Proving the ground-state spin of a seven-site cluster with nine bonds as a hopping varies

The seven sites have one orbital each, and the nine bonds are 1–2–…–7, 1–5, 2–7 and 4–6. The Hamiltonian is H = −t Σ hᵢⱼ + U Σ nᵢ↑nᵢ↓, where hᵢⱼ = Σσ (c†ᵢσ cⱼσ + h.c.) hops along a bond. Here t = 1 and U = 8, so energies are in units of t.

Let H(λ) be this Hamiltonian with the hopping on 1–5, 3–4 and 6–7 multiplied by λ. E(S) is the finite model's lowest energy with five electrons and total spin S. Which spin is lowest at each point of 0.6 ≤ λ ≤ 1.2?

Lower bounds are rounded down, intervals where the spin is proved are rounded inwards, and those that contain a crossing outwards. Percentages come from the printed intervals.

Values on a grid prove nothing in between, but each E is a minimum of functions linear in λ, and so is concave. It therefore lies above the chord through any two lower bounds, between their points, and below the straight line ⟨H(λ)⟩ of any one trial state, whose slope is that state's hopping energy on the scaled bonds per unit λ. The lower bounds below come from verified Cholesky factorizations (the numbers of multiplets are 490 for S = 1/2 and 224 for S = 3/2; 0.3 s in all), and the lines from the lowest state at each point, rounded upwards.

λ | E(1/2) ≥ | line above E(1/2) | E(3/2) ≥ | line above E(3/2) | other spins ≥
0.6 | −5.0730 | −4.6115 − 0.7689λ | −4.8700 | −4.0953 − 1.2909λ | −3.0614
0.9 | −5.3550 | −4.3547 − 1.1113λ | −5.3435 | −3.6815 − 1.8465λ | −3.3703
0.915 | −5.3718 | −4.3386 − 1.129λ | −5.3714 | −3.6594 − 1.8709λ | −3.3871
1.2 | −5.7474 | −3.9027 − 1.537λ | −5.9638 | −3.246 − 2.2647λ | −3.7252

The lines above E(1/2) from λ = 0.6 and 0.9 meet at λ ≈ 0.750, at a height of −5.1882. The nearest rival chord, under E(3/2), is at −5.1068 there and clears both ends too, so S = 1/2 on that whole interval. The points were chosen one at a time, each near the middle of a long stretch that was still open. Using every interval's chords and the lines from its two ends, they decide this much:

point added | proved | share of the range left open
0.6 and 1.2 | S = 1/2 on (0.6, 0.792); S = 3/2 on (1.011, 1.2) | 37%
0.9 | S = 1/2 on (0.6, 0.911); S = 3/2 on (0.922, 1.2) | 1.8%
0.915 | S = 1/2 on (0.6, 0.9152); S = 3/2 on (0.916, 1.2) | 0.13%

The doublet and the quartet cross somewhere in 0.9152 ≤ λ ≤ 0.9160. At λ = 0.915 their lines' slopes are −1.129 and −1.8709, so raising λ favours the quartet.